Order of two Bloch levels at Z in a tetragonal lattice with space group P42₁2

A particle in the infinite continuum has H = −∇² + V, with

V = −0.3 C₁ + 0.2 C₂ − 0.2 C₃
C₁ = cos z
C₂ = cos x sin z − cos y sin z
C₃ = sin 2x sin y + sin x sin 2y

The coordinates are the phases bᵢ·r of the cell's reciprocal basis, so ∇² = ∂x² + ∂y² + 0.75∂z², with energies in units of ħ²b₁²/2m. Reciprocal vectors G = (h, j, l) have integer entries, and |G|² = h² + j² + 0.75l².

At Bloch vector k = (0, 0, 1/2), sector A is even under (x, y, z) → (−y + π, x + π, z), and odd under (−x + π, y + π, −z). Sector B is even under (−x + π, y + π, −z) and (−y, −x, −z). Bound their lowest levels, E_A and E_B, and Δ = E_B − E_A.

Bounds are rounded outwards (lower ones down, upper ones up). Percentages, and bounds on Δ for this V, come from the printed numbers.

Term by term V ≥ −(0.3×1 + 0.2×2 + 0.2×2) = −1.1, and subdividing the cell proves V ≥ v = −0.608.

Sector A has symmetrized waves of kinetic energy 0.1875, 1.1875, 1.6875, …, of which eight are needed.

function | kinetic energy t | mean square
f₁ = sin(z/2) | 0.1875 | 1/2
f₂ = cos x cos(z/2) − cos y cos(z/2) | 1.1875 | 1/2
f₃ = sin(3z/2) | 1.6875 | 1/2
f₄ = cos x cos(3z/2) − cos y cos(3z/2) | 2.6875 | 1/2
f₅ = sin(5z/2) | 4.6875 | 1/2
f₆ = sin 2x sin y sin(z/2) + sin x sin 2y sin(z/2) | 5.1875 | 1/4
f₇ = cos x cos(5z/2) − cos y cos(5z/2) | 5.6875 | 1/2
f₈ = sin 2x sin y sin(3z/2) + sin x sin 2y sin(3z/2) | 6.6875 | 1/4

C₁f₁ = −(1/2) f₁ + (1/2) f₃
C₂f₁ = (1/2) f₂ − (1/2) f₄
C₃f₁ = f₆
Vf₁ = 0.15 f₁ + 0.1 f₂ − 0.15 f₃ − 0.1 f₄ − 0.2 f₆
C₁f₃ = (1/2) f₁ + (1/2) f₅
C₂f₃ = (1/2) f₂ − (1/2) f₇
C₃f₃ = f₈
Vf₃ = −0.15 f₁ + 0.1 f₂ − 0.15 f₅ − 0.1 f₇ − 0.2 f₈

So f₁ has energy θ = 0.1875 + 0.15 = 0.3375, and squared couplings (after normalization) w₂ = 0.1² = 0.01, w₃ = 0.15² = 0.0225, w₄ = 0.1² = 0.01 and w₆ = 0.2²/2 = 0.02. Orthogonal to f₁ and f₃, H ≥ t + v ≥ 1.1875 − 0.608 = 0.5795. So E = 0.2707 is a lower bound if the Schur complement of H − E on f₁ and f₃ is nonnegative. Each other function lowers that by at most the product of its couplings over t + v − E, which leaves 1/2 × [[a, b], [b, c]], with
a = 0.0668 − 0.01/0.3088 − 0.01/1.8088 − 0.02/4.3088 ≥ 0.02424
c = 1.4168 − 0.01/0.3088 − 0.0225/3.8088 − 0.01/4.8088 − 0.02/5.8088 ≥ 1.37298
|b| = |−0.15 − 0.01/0.3088| ≤ 0.18239
As a > 0 and ac ≥ b², E_A ≥ 0.2707. From above, f₁ + u f₃ has energy (0.3375 − 0.3 u + 1.6875 u²)/(1 + u²), and u = 0.11 gives E_A ≤ 0.3211.

Sector B starts at t = 0.1875, 1.1875, 1.6875, …, of which eight are needed.

function | t | mean square
g₁ = cos(z/2) | 0.1875 | 1/2
g₂ = cos x sin(z/2) − cos y sin(z/2) | 1.1875 | 1/2
g₃ = cos(3z/2) | 1.6875 | 1/2
g₄ = cos x sin(3z/2) − cos y sin(3z/2) | 2.6875 | 1/2
g₅ = cos(5z/2) | 4.6875 | 1/2
g₆ = sin 2x sin y cos(z/2) + sin x sin 2y cos(z/2) | 5.1875 | 1/4
g₇ = cos x sin(5z/2) − cos y sin(5z/2) | 5.6875 | 1/2
g₈ = sin 2x sin y cos(3z/2) + sin x sin 2y cos(3z/2) | 6.6875 | 1/4

C₁g₁ = (1/2) g₁ + (1/2) g₃
C₂g₁ = (1/2) g₂ + (1/2) g₄
C₃g₁ = g₆
Vg₁ = −0.15 g₁ + 0.1 g₂ − 0.15 g₃ + 0.1 g₄ − 0.2 g₆
C₁g₃ = (1/2) g₁ + (1/2) g₅
C₂g₃ = −(1/2) g₂ + (1/2) g₇
C₃g₃ = g₈
Vg₃ = −0.15 g₁ − 0.1 g₂ − 0.15 g₅ + 0.1 g₇ − 0.2 g₈

Here θ = 0.1875 − 0.15 = 0.0375, and w₂ = 0.1² = 0.01, w₃ = 0.15² = 0.0225, w₄ = 0.1² = 0.01 and w₆ = 0.2²/2 = 0.02. Keeping g₁ and g₃, with E = 0.0004 below 1.1875 − 0.608:
a = 0.0371 − 0.01/0.5791 − 0.01/2.0791 − 0.02/4.5791 ≥ 0.01065
c = 1.6871 − 0.01/0.5791 − 0.0225/4.0791 − 0.01/5.0791 − 0.02/6.0791 ≥ 1.65905
|b| = |−0.15 + 0.01/0.5791| ≤ 0.13274
As a > 0 and ac ≥ b², E_B ≥ 0.0004. From above, g₁ + u g₃ has energy (0.0375 − 0.3 u + 1.6875 u²)/(1 + u²), and u = 0.09 gives E_B ≤ 0.0240.

So far −0.3207 ≤ Δ ≤ −0.2467, which already puts B lower. Now let P project on a sector's n functions of least kinetic energy, listed above or not. Ritz's upper bound ignores the rest. Schur's lower bound keeps the couplings to them, but lowers V to −0.608 among them. Aronszajn's lowers W = V + 0.608 ≥ 0 to WP(PWP)⁻¹PW, and also bounds the second level, which Temple's inequality needs.

sector | n | Ritz (upper) | Schur | Aronszajn | Temple | (upper − best lower)/splitting | time
A | 1 | 0.338 | 0.267 | 0.272 | 0.114 | 23% | 5 ms
A | 3 | 0.3044 | 0.2960 | 0.2962 | 0.2662 | 2.8% | 5 ms
A | 7 | 0.3017 | 0.2969 | 0.2970 | 0.2735 | 1.6% | 5 ms
A | 16 | 0.297664 | 0.297645 | 0.297645 | 0.297423 | 0.0066% | 6 ms
A | 36 | 0.29764721 | 0.29764660 | 0.29764660 | 0.29763333 | 0.00021% | 9 ms
B | 1 | 0.038 | −0.010 | −0.006 | −0.072 | 15% | 5 ms
B | 3 | 0.0178 | 0.0074 | 0.0077 | −0.0084 | 3.5% | 5 ms
B | 7 | 0.0132 | 0.0087 | 0.0087 | −0.0028 | 1.6% | 4 ms
B | 16 | 0.0091128 | 0.0091046 | 0.0091047 | 0.0090467 | 0.0028% | 6 ms
B | 36 | 0.00910566 | 0.00910506 | 0.00910506 | 0.00909779 | 0.00021% | 8 ms

Hence −0.28854215 ≤ Δ ≤ −0.28854094, and B is lower. Among all the levels at this k (uncertified), E_A is band 2 and E_B is band 1.

First-order perturbation theory gives Δ = −0.3. Second order gives 0.3375 − 0.01/1 − 0.0225/1.5 − 0.01/2.5 − 0.02/5 ≈ 0.3045 for A, which is provably too high, by about 2.4% of |Δ|. For B it gives 0.0375 − 0.01/1 − 0.0225/1.5 − 0.01/2.5 − 0.02/5 ≈ 0.0045, which is provably too low, by about 1.6% of |Δ|.

By Hellmann–Feynman, ⟨C⟩ is a level's slope in that term's amplitude. The means in the converged states are uncertified, and the last column is proved.

term | mean in f₁ | in state A | in g₁ | in state B | Δ without the term
C₁ | −1/2 | −0.36 | 1/2 | 0.58 | [−0.000001, 0.000001]
C₂ | 0 | −0.19 | 0 | −0.11 | [−0.298, −0.297]
C₃ | 0 | 0.04 | 0 | 0.04 | [−0.289, −0.288]